Free energy of the spin-½ XYZ model on the honeycomb lattice at T = 6

The infinite honeycomb lattice has sites A and B in each cell (x,y). The bonds are A–B, A–B(−1,0), A–B(0,−1) and their translates, where a bare letter means cell 0. Each site has Pauli matrices X, Y, Z, and H is the sum of −XᵢXⱼ + 2 YᵢYⱼ − 3 ZᵢZⱼ over bonds. Bound f = −T ln tr e^(−H/T) per site.

Bounds are rounded outwards (lower ones down, upper ones up). Gaps and their scale Δ come from the printed numbers, and Δ is rounded up.

Cover the lattice with copies of a tile of N sites. The product of their Gibbs states gives Nf ≤ −T ln tr e^(−H_tile/T) + ⟨cut bonds⟩ (Gibbs–Bogoliubov). For a lower bound, put bonds related by H's symmetries in one class, and divide each coupling in the tile by the share of its class that the tiles keep. H is then the mean of that tiling's symmetric images, and as f is concave in H, Nf is at least the scaled tile's free energy.

The tile 1 = A, 2 = B has these levels.
even number of ↓: on ↑↑, ↓↓, [−3, −3; −3, −3] gives −6, 0
odd number of ↓: on ↑↓, ↓↑, [3, 1; 1, 3] gives 2, 4
The trace is e^(1) + 1 + e^(−1/3) + e^(−2/3) ≈ 4.9482, and the cut bonds average zero, so f ≤ −4.7970. Scaling 1–2 by 3 makes the trace e^(3) + 1 + e^(−1) + e^(−2) ≈ 21.589, so f ≥ −9.2166.

The tile 1 = B(0,−1), 2 = A, 3 = B, 4 = A(0,1), repeated by (1,0) and (0,2), has these levels.
even number of ↓: the characteristic polynomial has the factor E³ − 140E + 432, and the levels are −13.148, −3 − 3√5, 3 − √37, 0, 3.356, −3 + 3√5, 3 + √37, 9.792
odd number of ↓: −2 − 4√2, −1 − √29, 2 − 2√5, 1 − √5, 1 + √5, −2 + 4√2, −1 + √29, 2 + 2√5
With them unrounded, the trace is e^(2.19) + e^(1.62) + e^(1.28) + e^(1.06) + e^(0.51) + … ≈ 29.356, so f ≤ −5.0692. Scaling 1–2, 2–3, 3–4 by 2 makes the trace e^(4.38) + e^(3.24) + e^(2.55) + e^(2.13) + e^(1.03) + … ≈ 135.98, so f ≥ −7.3688.

These are the bounds from the most compact tiles found, with times that leave out that search.
N | bonds kept | f ≥ | f ≤ | time
2 | 1 of 3 | −9.2166 | −4.7970 | <0.01 s
4 | 3 of 6 | −7.3688 | −5.0692 | <0.01 s
6 | 6 of 9 | −6.6998 | −5.3551 | <0.01 s
10 | 11 of 15 | −6.4585 | −5.4543 | 0.5 s

Now order the sites by y, then x, then letter. Give each a shield, a few earlier sites, and let h be its bonds to earlier sites. By strong subadditivity, f is at least the mean over sites of ⟨h⟩ − T[S(site and shield) − S(shield)]. Each term alone is at least −T ln λmax(R), where R is e^(−h/T) traced over the site.
A has the earlier neighbours B(−1,0), B(0,−1), and R has eigenvalues 2.000, 2.797, 3.432, 3.814. Its shield then grows by B(1,−1), B(2,−1), B(3,−1).
B has the earlier neighbour A, and R = 2.474. Its shield then grows by B(1,−1), B(−1,0), B(2,−1), B(3,−1).
So −3 ln(3.814 × 2.474) gives f ≥ −6.74. The Markov entropy decomposition instead minimizes that mean over density matrices that agree wherever their images under H's symmetries overlap, with shields grown to k sites. Its gap to the best tiling's f ≤ −5.4543 is given relative to Δ = 1.84, the most that the best lower bound lets f lie below −T ln 2.
k | unknown averages | f ≥ | gap/Δ | time
1 | 6 | −6.4012 | 51% | 0.07 s
2 | 9 | −6.1521 | 38% | 0.04 s
3 | 33 | −6.0297 | 31% | 0.1 s
4 | 189 | −5.9990 | 30% | 0.3 s
5 | 873 | −5.9970 | 29% | 6 s

These are some uncertified averages in the density matrices that attain those bounds, with a dash where none of them holds the sites.
average | k = 1 | k = 2 | k = 5
⟨XX⟩ on A, B | 0.286 | 0.259 | 0.257
⟨YY⟩ on A, B | −0.386 | −0.338 | −0.335
⟨ZZ⟩ on A, B | 0.596 | 0.573 | 0.491
⟨ZZ⟩ on B(−1,0), B(0,−1) | 0.655 | 0.457 | 0.240
⟨ZZ⟩ on A, B(1,−1) | – | 0.717 | 0.182

For comparison, the high-temperature series −T ln 2 − (21/2)T⁻¹ − 9T⁻² + (245/4)T⁻³ is no bound. It is set beside the bounds on f here.
T | k = 4 ≥ | tiles ≤ | series
24 | −17.087 | −16.965 | −17.084
12 | −9.236 | −8.983 | −9.220
6 | −5.999 | −5.454 | −5.875
3 | −5.356 | −4.296 | −4.311
3/2 | −5.518 | −4.076 | 6.108